A lower bound worked in full for triplet dibromocarbene (CBr₂) with C–Br1 at 2.2 Å, (4e, 4o)

The model geometry, chosen for the triplet, is C2v, with these bond lengths in Å: each C–Br 1.82. Angle: Br1–C–Br2 130°. From there C–Br1 is set to 2.2 Å, the pieces moving rigidly. H is the Coulomb Hamiltonian of 4 electrons in the 4 natural orbitals of a ³A″ CASSCF/cc-pVDZ solution, with 36 inner orbitals (26 a′, 10 a″) kept full.

Orbitals (Cs labels; main atomic weights):
1 (a′): σ(C–Br1); Br1 4p 51%, C 2p 24%
2 (a′): on C; C 2p 53%, C 2s 27%
3 (a″): C 2pπ
4 (a′): σ*(C–Br1); C 2p 48%, Br1 4p 38%

With E_pq = Σ_σ a†_pσ a_qσ, and leaving out the constant energy of the nuclei and inner orbitals, H = Σ h_pq E_pq + ½ Σ (pq|rs)(E_pq E_rs − δ_qr E_ps). The integrals below, rounded to whole millihartrees (mEh), define this finite model, whose lower bounds say nothing about the continuum. Those not related to them by permutation symmetry are zero.
h₁₁ = −1748, h₂₂ = −1613, h₃₃ = −1598, h₄₄ = −1411, h₁₂ = −143, h₁₄ = 265, h₂₄ = −58
(11|11) = 455, (22|22) = 521, (33|33) = 552, (44|44) = 475, (11|22) = 366, (11|33) = 384, (11|44) = 445, (22|33) = 469, (22|44) = 391, (33|44) = 419
(12|12) = 49, (13|13) = 35, (14|14) = 123, (23|23) = 47, (24|24) = 47, (34|34) = 23
(11|12) = 1, (11|14) = −57, (11|24) = −19, (12|14) = −44, (12|22) = 77, (12|24) = 25, (12|33) = 66, (12|44) = 3, (13|23) = 28, (13|34) = −22, (14|22) = −83, (14|24) = −39, (14|33) = −129, (14|44) = −80, (22|24) = 63, (23|34) = −6, (24|33) = 54, (24|44) = 4

Enclose its lowest triplet energy E by a trial state and a certificate short enough to check.

Energy bounds are rounded outwards (lower ones down, upper ones up), and floors on eigenvalues and the certificate's constant are rounded down. Gaps come from the printed energies.

The determinant Φ with occupations |2110⟩ and parallel open spins has E₀ = 2h₁₁ + h₂₂ + h₃₃ + (11|11) + 2(11|22) + 2(11|33) + (22|33) − (12|12) − (13|13) − (23|23) = −4414. These orthogonal functions have its spin:
E₄₁²Φ/2, with coupling to Φ (14|14) = 123, lies −2h₁₁ + 2h₄₄ − (11|11) + (44|44) − 2(11|22) − 2(11|33) + 2(22|44) + 2(33|44) + (12|12) + (13|13) − (24|24) − (34|34) = 828 above it
E₂₁E₄₁Φ, with coupling to Φ (12|14) = −44, lies −2h₁₁ + h₂₂ + h₄₄ − (11|11) + (22|22) − 2(11|22) − 2(11|33) + (22|33) + 2(22|44) + (33|44) + (12|12) + (13|13) − (24|24) − (34|34) = 722 above it
E₄₁E₄₂Φ, with coupling to Φ (14|24) = −39
E₃₁E₄₃Φ, with squared norm 2 and coupling to Φ −h₁₄ − (11|14) + (12|24) + 2(13|34) − (14|22) − (14|33) = −15
E₄₂E₂₁Φ, with squared norm 2 and coupling to Φ h₁₄ + (11|14) + (12|24) + (14|22) + (14|33) = 21
On Φ and these, H − E₀ has the lower triangle [0; 123, 828; −44, 63, 722; −39, 60, −25, 652; −15, 49, −31, −38, 770; 21, −55, −53, 12, −98, 818]. The coefficients 1, −0.16, 0.07, 0.08, 0.03, −0.03 give E ≤ −4414 − 27.7802/1.0405 ≤ −4440.69. Full CI, which is numerically exact, gives E ≤ −4442.778, so the correlation energy E₀ − E is 28.778 mEh.

On 4 electrons, H is a sum over pairs of K = (h + h′)/3 + v, where h and h′ act on the pair's two electrons and v is their repulsion. A triplet has on average 2 singlet and 4 triplet pairs. Each costs at least K's lowest eigenvalue for its spin (the D condition). The normalized pair 11 has 2×(−1748)/3 + 455 = −710.3, and 12 has (−1748 − 1613)/3 + 366 ± 49. Here are K's blocks, as rounded lower triangles, each with a floor on its eigenvalues that was proved by exact elimination.
Singlet 11, 12, 14, 22, 24, 33, 44: [−710.3; −66.0, −705.3; 44.3, −82.3, −485.0; 49.0, 41.5, 35.4, −554.3; −62.2, 30.3, −83.7, 61.8, −570.0; 35.0, 39.6, −31.1, 47.0, −8.5, −513.3; 123.0, −55.2, 11.8, 47.0, −21.7, 23.0, −465.7] ≥ −812.6
Singlet 13, 23, 34: [−696.3; 46.3, −554.3; −62.7, 28.7, −561.0] ≥ −736.7
Triplet 12, 14, 24: [−803.3; 5.7, −731.0; 19.7, −5.7, −664.0] ≥ −806.6
Triplet 13, 23, 34: [−766.3; −9.7, −648.3; 18.7, −40.7, −607.0] ≥ −768.8
So E ≥ −2×812.6 − 4×806.6 = −4851.6, a gap of 1421% of the correlation energy.

Holes give the Q condition. The full shell has the Fock elements F₁₁ = −1748 + 455 + 2×366 − 49 + 2×384 − 35 + 2×445 − 123 = 890, F₂₂ = −1613 + 521 + 2×366 − 49 + 2×469 − 47 + 2×391 − 47 = 1217, F₃₃ = −1598 + 552 + 2×384 − 35 + 2×469 − 47 + 2×419 − 23 = 1393, F₄₄ = −1411 + 475 + 2×445 − 123 + 2×391 − 47 + 2×419 − 23 = 1381, F₁₂ = 84, F₁₄ = −299 and F₂₄ = 129, and the energy tr(h + F) = −1489. Its 4 holes have −F for h and the same repulsion, and form 2 singlet and 4 triplet pairs.
Singlet 11, 12, 14, 22, 24, 33, 44: [−138.3; −38.2, −287.3; 60.3, −106.0, −189.0; 49.0, 69.3, 35.4, −290.3; −62.2, 41.7, −64.0, 28.3, −428.0; 35.0, 39.6, −31.1, 47.0, −8.5, −376.7; 123.0, −55.2, 27.8, 47.0, −55.2, 23.0, −445.7] ≥ −525.3
Singlet 13, 23, 34: [−342.0; 66.0, −354.0; −51.3, 5.0, −482.7] ≥ −504.4
Triplet 12, 14, 24: [−385.3; −18.0, −435.0; 8.3, 14.0, −522.0] ≥ −525.1
Triplet 13, 23, 34: [−412.0; 10.0, −448.0; 7.3, −17.0, −528.7] ≥ −532.9
So E ≥ −1489 − 2×525.3 − 4×532.9 = −4671.2, a gap of 794%.

Subtracting squares first does better. Let γ_pq = ⟨E_pq⟩ and Γ_pq,rs = Σ_στ ⟨a†_pσ a†_qτ a_sτ a_rσ⟩ = Γ_qp,sr = Γ_rs,pq in a real state, so that ⟨H⟩ = Σ h_pq γ_pq + ½ Σ (pr|qs) Γ_pq,rs. ‖B‖² is ⟨B†B⟩ summed over any spin components, P†_pq = a†_p↑a†_q↓ + a†_q↑a†_p↓ (one term if p = q), and T†_pq creates a normalized triplet pair.
s₁ = ‖P†₁₁ − 0.63P†₁₂ + 0.24P†₄₄ − 0.17P†₂₄‖² = 1.9092 − 1.3969γ₁₁ − 0.4258γ₂₂ − 0.0865γ₄₄ + 1.26γ₁₂ − 0.2142γ₁₄ + 0.0816γ₂₄ + 0.5Γ₁₁,₁₁ + 0.3969Γ₁₂,₁₂ + 0.3969Γ₁₂,₂₁ + 0.0289Γ₂₄,₂₄ + 0.0289Γ₂₄,₄₂ + 0.0288Γ₄₄,₄₄ − 1.26Γ₁₁,₁₂ − 0.34Γ₁₁,₂₄ + 0.24Γ₁₁,₄₄ + 0.2142Γ₁₂,₂₄ + 0.2142Γ₁₂,₄₂ − 0.3024Γ₁₂,₄₄ − 0.0816Γ₂₄,₄₄
s₂ = ‖P†₁₄ − 0.48P†₁₂ − 0.06P†₂₄‖² = 2.468 − 1.2304γ₁₁ − 0.234γ₂₂ − 1.0036γ₄₄ + 0.12γ₁₂ − 0.0576γ₁₄ + 0.96γ₂₄ + 0.2304Γ₁₂,₁₂ + 0.2304Γ₁₂,₂₁ + Γ₁₄,₁₄ + Γ₁₄,₄₁ + 0.0036Γ₂₄,₂₄ + 0.0036Γ₂₄,₄₂ − 0.96Γ₁₂,₁₄ + 0.0576Γ₁₂,₂₄ − 0.96Γ₁₂,₄₁ + 0.0576Γ₁₂,₄₂ − 0.12Γ₁₄,₂₄ − 0.12Γ₁₄,₄₂
s₃ = ‖P†₁₁ + 0.22P†₁₄ + 0.21P†₄₄ − 0.07P†₂₄‖² = 1.1507 − 1.0484γ₁₁ − 0.0049γ₂₂ − 0.0974γ₄₄ + 0.0308γ₁₂ − 0.5324γ₁₄ + 0.0294γ₂₄ + 0.5Γ₁₁,₁₁ + 0.0484Γ₁₄,₁₄ + 0.0484Γ₁₄,₄₁ + 0.0049Γ₂₄,₂₄ + 0.0049Γ₂₄,₄₂ + 0.02205Γ₄₄,₄₄ + 0.44Γ₁₁,₁₄ − 0.14Γ₁₁,₂₄ + 0.21Γ₁₁,₄₄ − 0.0308Γ₁₄,₂₄ − 0.0308Γ₁₄,₄₂ + 0.0924Γ₁₄,₄₄ − 0.0294Γ₂₄,₄₄
s₄ = ‖P†₁₃ + 0.41P†₂₃ − 0.2P†₃₄‖² = 2.4162 − γ₁₁ − 0.1681γ₂₂ − 1.2081γ₃₃ − 0.04γ₄₄ − 0.82γ₁₂ + 0.4γ₁₄ + 0.164γ₂₄ + Γ₁₃,₁₃ + Γ₁₃,₃₁ + 0.1681Γ₂₃,₂₃ + 0.1681Γ₂₃,₃₂ + 0.04Γ₃₄,₃₄ + 0.04Γ₃₄,₄₃ + 0.82Γ₁₃,₂₃ + 0.82Γ₁₃,₃₂ − 0.4Γ₁₃,₃₄ − 0.4Γ₁₃,₄₃ − 0.164Γ₂₃,₃₄ − 0.164Γ₂₃,₄₃
s₅ = ‖P†₂₂ + 0.68P†₃₃ + 0.43P†₁₁ + 0.4P†₁₂‖² = 1.9673 − 0.3449γ₁₁ − 1.16γ₂₂ − 0.4624γ₃₃ − 1.144γ₁₂ + 0.09245Γ₁₁,₁₁ + 0.16Γ₁₂,₁₂ + 0.16Γ₁₂,₂₁ + 0.5Γ₂₂,₂₂ + 0.2312Γ₃₃,₃₃ + 0.344Γ₁₁,₁₂ + 0.43Γ₁₁,₂₂ + 0.2924Γ₁₁,₃₃ + 0.8Γ₁₂,₂₂ + 0.544Γ₁₂,₃₃ + 0.68Γ₂₂,₃₃
s₆ = ‖T†₁₄ − 0.36T†₁₂‖² = 3.3888 − 1.6944γ₁₁ − 0.1944γ₂₂ − 1.5γ₄₄ + 1.08γ₂₄ + 0.0648Γ₁₂,₁₂ − 0.0648Γ₁₂,₂₁ + 0.5Γ₁₄,₁₄ − 0.5Γ₁₄,₄₁ − 0.36Γ₁₂,₁₄ + 0.36Γ₁₂,₄₁
s₇ = ‖E₂₃ + 0.12E₁₃ − 0.02E₄₃‖² = 1.0148γ₃₃ + 0.0144Γ₁₃,₃₁ + Γ₂₃,₃₂ + 0.0004Γ₃₄,₄₃ + 0.24Γ₁₃,₃₂ − 0.0048Γ₁₃,₃₄ − 0.04Γ₂₃,₃₄
s₈ = ‖P†₃₃ − 0.9P†₂₂ + 0.4P†₁₂ + 0.13P†₁₁‖² = 2.1469 − 0.1769γ₁₁ − 0.97γ₂₂ − γ₃₃ + 0.616γ₁₂ + 0.00845Γ₁₁,₁₁ + 0.16Γ₁₂,₁₂ + 0.16Γ₁₂,₂₁ + 0.405Γ₂₂,₂₂ + 0.5Γ₃₃,₃₃ + 0.104Γ₁₁,₁₂ − 0.117Γ₁₁,₂₂ + 0.13Γ₁₁,₃₃ − 0.72Γ₁₂,₂₂ + 0.8Γ₁₂,₃₃ − 0.9Γ₂₂,₃₃
s₉ = ‖E₁₃ − 0.12E₂₃ − 0.11E₄₃‖² = 1.0265γ₃₃ + Γ₁₃,₃₁ + 0.0144Γ₂₃,₃₂ + 0.0121Γ₃₄,₄₃ − 0.24Γ₁₃,₃₂ − 0.22Γ₁₃,₃₄ + 0.0264Γ₂₃,₃₄

In ⟨H⟩ − 88s₁ − 115.2s₂ − 217s₃ − 53s₄ − 97s₅ − 96.6s₆ − 64s₇ − 11s₈ − 5.4s₉, these coefficients change:
constant: −1.9092×88 − 2.468×115.2 − 1.1507×217 − 2.4162×53 − 1.9673×97 − 3.3888×96.6 − 2.1469×11 ≥ −1371.89
γ₁₁: −1748 + 1.3969×88 + 1.2304×115.2 + 1.0484×217 + 53 + 0.3449×97 + 1.6944×96.6 + 0.1769×11 ≈ −1003.75
γ₂₂: −1613 + 0.4258×88 + 0.234×115.2 + 0.0049×217 + 0.1681×53 + 1.16×97 + 0.1944×96.6 + 0.97×11 ≈ −1396.63
γ₃₃: −1598 + 1.2081×53 + 0.4624×97 − 1.0148×64 + 11 − 1.0265×5.4 ≈ −1548.61
γ₄₄: −1411 + 0.0865×88 + 1.0036×115.2 + 0.0974×217 + 0.04×53 + 1.5×96.6 ≈ −1119.62
γ₁₂: −286 − 1.26×88 − 0.12×115.2 − 0.0308×217 + 0.82×53 + 1.144×97 − 0.616×11 ≈ −269.74
γ₁₄: 530 + 0.2142×88 + 0.0576×115.2 + 0.5324×217 − 0.4×53 ≈ 649.82
γ₂₄: −116 − 0.0816×88 − 0.96×115.2 − 0.0294×217 − 0.164×53 − 1.08×96.6 ≈ −353.17
Γ₁₁,₁₁: 227.5 − 0.5×88 − 0.5×217 − 0.09245×97 − 0.00845×11 ≈ 65.94
Γ₁₂,₁₂: 366 − 0.3969×88 − 0.2304×115.2 − 0.16×97 − 0.0648×96.6 − 0.16×11 ≈ 280.99
Γ₁₂,₂₁: 49 − 0.3969×88 − 0.2304×115.2 − 0.16×97 + 0.0648×96.6 − 0.16×11 ≈ −23.49
Γ₁₃,₁₃: 384 − 53 = 331
Γ₁₃,₃₁: 35 − 53 − 0.0144×64 − 5.4 ≈ −24.32
Γ₁₄,₁₄: 445 − 115.2 − 0.0484×217 − 0.5×96.6 ≈ 271
Γ₁₄,₄₁: 123 − 115.2 − 0.0484×217 + 0.5×96.6 ≈ 45.6
Γ₂₂,₂₂: 260.5 − 0.5×97 − 0.405×11 ≈ 207.55
Γ₂₃,₂₃: 469 − 0.1681×53 ≈ 460.09
Γ₂₃,₃₂: 47 − 0.1681×53 − 64 − 0.0144×5.4 ≈ −25.99
Γ₂₄,₂₄: 391 − 0.0289×88 − 0.0036×115.2 − 0.0049×217 ≈ 386.98
Γ₂₄,₄₂: 47 − 0.0289×88 − 0.0036×115.2 − 0.0049×217 ≈ 42.98
Γ₃₃,₃₃: 276 − 0.2312×97 − 0.5×11 ≈ 248.07
Γ₃₄,₃₄: 419 − 0.04×53 = 416.88
Γ₃₄,₄₃: 23 − 0.04×53 − 0.0004×64 − 0.0121×5.4 ≈ 20.79
Γ₄₄,₄₄: 237.5 − 0.0288×88 − 0.02205×217 ≈ 230.18
Γ₁₁,₁₂: 2 + 1.26×88 − 0.344×97 − 0.104×11 ≈ 78.37
Γ₁₁,₁₄: −114 − 0.44×217 = −209.48
Γ₁₁,₂₂: 49 − 0.43×97 + 0.117×11 ≈ 8.58
Γ₁₁,₂₄: −88 + 0.34×88 + 0.14×217 = −27.7
Γ₁₁,₃₃: 35 − 0.2924×97 − 0.13×11 ≈ 5.21
Γ₁₁,₄₄: 123 − 0.24×88 − 0.21×217 = 56.31
Γ₁₂,₁₄: −38 + 0.96×115.2 + 0.36×96.6 ≈ 107.37
Γ₁₂,₂₂: 154 − 0.8×97 + 0.72×11 = 84.32
Γ₁₂,₂₄: 50 − 0.2142×88 − 0.0576×115.2 ≈ 24.51
Γ₁₂,₃₃: 56 − 0.544×97 − 0.8×11 ≈ −5.57
Γ₁₂,₄₁: −88 + 0.96×115.2 − 0.36×96.6 ≈ −12.18
Γ₁₂,₄₂: −166 − 0.2142×88 − 0.0576×115.2 ≈ −191.49
Γ₁₂,₄₄: −78 + 0.3024×88 ≈ −51.39
Γ₁₃,₂₃: 132 − 0.82×53 = 88.54
Γ₁₃,₃₂: 56 − 0.82×53 − 0.24×64 + 0.24×5.4 ≈ −1.52
Γ₁₃,₃₄: −44 + 0.4×53 + 0.0048×64 + 0.22×5.4 ≈ −21.3
Γ₁₃,₄₃: −258 + 0.4×53 = −236.8
Γ₁₄,₂₄: 6 + 0.12×115.2 + 0.0308×217 ≈ 26.51
Γ₁₄,₄₂: −78 + 0.12×115.2 + 0.0308×217 ≈ −57.49
Γ₁₄,₄₄: −160 − 0.0924×217 ≈ −180.05
Γ₂₂,₃₃: 47 − 0.68×97 + 0.9×11 = −9.06
Γ₂₃,₃₄: −12 + 0.164×53 + 0.04×64 − 0.0264×5.4 ≈ −0.89
Γ₂₃,₄₃: 108 + 0.164×53 ≈ 116.69
Γ₂₄,₄₄: 8 + 0.0816×88 + 0.0294×217 ≈ 21.56
Sharing each, unrounded, among its equal moments gives new integrals, and a new K.
Singlet 11, 12, 14, 22, 24, 33, 44: [−537.29; −8.16, −542.62; 5.04, −11.27, −391.19; 8.58, −3.95, 35.36, −516.00; −19.59, 24.82, −60.45, 5.85, −408.79; 5.21, −3.94, −31.11, −9.06, −8.49, −536.26; 56.31, −36.34, 25.85, 47.00, −68.00, 23.00, −286.05] ≥ −549.81
Singlet 13, 23, 34: [−544.11; −1.45, −547.64; −20.75, −0.96, −451.74] ≥ −549.79
Triplet 12, 14, 24: [−495.65; 0.91, −482.39; −0.30, −2.96, −494.75] ≥ −495.75
Triplet 13, 23, 34: [−495.46; 0.08, −495.67; −0.56, 0.07, −493.32] ≥ −495.74
So E ≥ −1371.89 − 2×549.81 − 4×495.75 = −4454.51, a gap of 41%, and with the short trial state −4454.51 ≤ E ≤ −4440.69.

What each square buys, with the weights optimized afresh each time:
square | E ≥ with those up to it | E ≥ with all but it
s₁ | −4714 | −4570.6
s₂ | −4679 | −4630.9
s₃ | −4623.5 | −4630.0
s₄ | −4567.0 | −4508.2
s₅ | −4531.4 | −4537.6
s₆ | −4498.3 | −4526.8
s₇ | −4459.3 | −4498.3
s₈ | −4456.1 | −4458.0
s₉ | −4454.1 | −4456.1

A semidefinite program over all squares of aa, a†a† and a†a (DQG) certifies −4446.82 (a gap of 14%, in 0.07 s). Adding T1 and T2′, the sums of two squares of cubic operators whose three-electron terms cancel, gives −4442.782 (a gap of 0.014%, in 0.2 s).